Beyond T2 with three-electron density matrices: HCB, (6e, 7o)

The model geometry is Cs, with these bond lengths in Å: B–C 1.39; C–H 1.09. Angle: H–C–B 136°. H is the Coulomb Hamiltonian of 6 electrons in the 7 natural orbitals of a ¹A′ CASSCF/cc-pVTZ solution, with 3 inner orbitals (3 a′) kept full. This finite model is defined by its integrals in double precision, and its lower bounds say nothing about the continuum.

Orbitals (Cs labels; main atomic weights):
1 (a′): σ(C–H); H 1s 42%, C 2p 36%
2 (a″): π(B–C); C 2p 57%, B 2p 43%
3 (a′): mixed; C 2p 35%, B 2p 30%, B 2s 29%
4 (a′): nonbonding; C 2p 44%, B 2p 33%
5 (a″): π*(B–C); B 2p 56%, C 2p 43%
6 (a′): σ*(C–H); H 1s 55%, C 2p 21%
7 (a′): in-plane π*(B–C); B 2p 61%, C 2p 14%, non-valence 23%

The determinant Φ with occupations |2220000⟩ lies at −62.8580 hartree. E is H's lowest singlet eigenvalue, in millihartree (mEh) from there, and −E will be called the correlation energy. How much of the gap that the two-electron conditions leave do the four three-electron conditions close, and which of them matter?

Energy bounds are rounded outwards (lower ones down, upper ones up). The gaps and percentages that follow come from the printed numbers, except the last sentence's shares, which are rounded to add up to 100%.

⟨H⟩ is linear in the one- and two-electron density matrices (the moments), so its minimum under conditions that every state obeys is a lower bound, here certified in interval arithmetic. The minimizing moments are called the optimum. With annihilators a, occupations n = a†a and their total N, ⟨B†B⟩ ≥ 0 for any linear combination B of monomials aa (D), a†a† (Q) or a†a (G). For aaa (T1) or a†aa (T2), the three-electron terms cancel in ⟨B†B + BB†⟩ ≥ 0. The moments are spin-invariant, and obey the sum rules ⟨X(N − 6)⟩ = ⟨XS_z⟩ = 0 for X = 1 or a†a.

Full CI (260 ¹A′ functions) gives a state Ψ with the leading weights |2220000⟩ 0.697, |2202000⟩ 0.212, |2111100⟩ 0.035, |2020200⟩ 0.018, |2002200⟩ 0.010, |0220020⟩ 0.0050. Ψ proves E ≤ −157.1268 and is numerically exact, so a lower bound's gap to that is its own slack. With two-electron moments alone:
conditions | E ≥ | gap | gap over −E | seconds
DQG | −174.54 | 17.4132 | 11% | 0.4
DQG+T1 | −165.55 | 8.4232 | 5.4% | 0.8
DQG+T1+T2 | −157.864 | 0.7372 | 0.47% | 4.4

T1 and T2 each ask only that a sum of two squares be positive. With three-electron moments as further unknowns, each square can be held positive alone: ⟨B†B⟩ ≥ 0 for B of type aaa (D3) and a†a†a† (Q3), which add up to T1, and a†aa (E3) and a†a†a (F3), which add up to T2. The sum rules, now also with X = a†a†aa, tie the 20 electron triples to the 15 pairs. The unknowns grow from 365 to 3,903, and the new conditions are matrices of these sizes, by spatial symmetry.
operators | a′ | a″
D3, Q3, spin 1/2 | 60 | 52
D3, Q3, spin 3/2 | 15 | 20
E3, F3, spin 1/2 | 185 | 158
E3, F3, spin 3/2 | 75 | 72

Each line below adds some of them to DQG+T1+T2. An eigenvalue is the least value of a condition's mean square over B with coefficients of norm 1, and the last column has those below −10⁻⁵ of the conditions left out, at the optimum found. That optimum is uncertified. Its three-electron moments do not enter ⟨H⟩ and need not be unique, so one violated inequality can sometimes be mended at no cost, even where the whole condition cannot.
added | E ≥ | gap over −E | share of the DQG+T1+T2 gap closed | seconds | eigenvalues
D3 and Q3 | −157.861 | 0.47% | 0.4% | 71 | E3 −0.0045, F3 −0.0043
E3 | −157.2561 | 0.082% | 82% | 84 | D3 −0.00004, Q3 −0.00046, F3 −0.00087
F3 | −157.462 | 0.21% | 55% | 76 | D3 −0.0017, E3 −0.0016
E3 and F3 | −157.1814 | 0.035% | 93% | 83 | D3 −0.00003
all four | −157.1781 | 0.033% | 93% | 86 | –

With D3 and Q3, the optimum violates E3, for example on orbitals 2 [π(B–C)], 4 [nonbonding] and 5 [π*(B–C)]. Take B₁ = a†₅↓a₄↑a₂↑ and B₂ = a†₂↓a₅↑a₄↑.
rounded mean of | Ψ | optimum
B₁†B₁ = n₂↑n₄↑(1−n₅↓) = n₂↑n₄↑ − n₂↑n₄↑n₅↓ | 0.2163 | 0.2158
B₂†B₂ = (1−n₂↓)n₄↑n₅↑ | 0.0108 | 0.0099
B₁†B₂ = n₄↑a†₂↑a†₂↓a₅↓a₅↑ | −0.0478 | −0.0470
In the last column the cross term's size exceeds the Cauchy–Schwarz limit √(0.2158×0.0099) = 0.0462. For B = B₁ + 5B₂, ⟨B†B⟩ = 0.2158 + 25×0.0099 − 10×0.0470 = −0.0067, against 0.0083 in Ψ. T2 lets this pass, because the optimum's ⟨BB†⟩ is about 16, which makes up for it. Imposing this 2×2 block alone gains next to nothing.

With F3, the optimum violates D3, for example on orbitals 5 [π*(B–C)], 6 [σ*(C–H)] and 7 [in-plane π*(B–C)]. Take B₁ = a₆↓a₆↑a₅↑ and B₂ = a₇↓a₇↑a₅↑.
rounded mean of | Ψ | optimum
B₁†B₁ = n₅↑n₆↑n₆↓ | 0.00041 | 0.00029
B₂†B₂ = n₅↑n₇↑n₇↓ | 0.00006 | −0.00002
B₁†B₂ = n₅↑a†₆↑a†₆↓a₇↓a₇↑ | 0.00010 | −0.00050
The last column's −0.00002 for B₂ is already impossible, and the cross term makes it worse. For B = B₁ + B₂, ⟨B†B⟩ = 0.00029 − 0.00002 − 2×0.00050 = −0.00073, against 0.00067 in Ψ. T1 lets this pass, because the optimum's ⟨BB†⟩ is about 1.9, which makes up for it. Imposing this 2×2 block alone gains next to nothing.

The optima can be compared with Ψ. In this selection, n with no arrow counts both spins, and S is an orbital's spin.
rounded mean of | Ψ | all four | DQG+T1+T2 | DQG
n₁ | 1.975 | 1.975 | 1.975 | 1.967
n₂ | 1.892 | 1.892 | 1.889 | 1.818
n₃ | 1.495 | 1.495 | 1.498 | 1.510
n₄ | 0.499 | 0.499 | 0.497 | 0.537
n₅ | 0.106 | 0.106 | 0.108 | 0.116
n₆ | 0.021 | 0.021 | 0.022 | 0.030
n₇ | 0.011 | 0.012 | 0.012 | 0.022
a†₄↑a†₄↓a₃↓a₃↑ | −0.403 | −0.403 | −0.401 | −0.394
a†₅↑a†₅↓a₂↓a₂↑ | −0.161 | −0.161 | −0.163 | −0.172
a†₆↑a†₆↓a₁↓a₁↑ | −0.084 | −0.084 | −0.084 | −0.103
S₂·S₃ | −0.027 | −0.027 | −0.028 | −0.031
S₄·S₅ | −0.026 | −0.026 | −0.027 | −0.031

So −157.1781 ≤ E ≤ −157.1268. The three-electron conditions divide the gap by about 0.7372/0.0513 = 14, for 20 times the run time. What is left is the sum of the certificate's squares in Ψ. In the one found, before rounding, E3 holds 55%, F3 holds 39% and D3 holds 6%.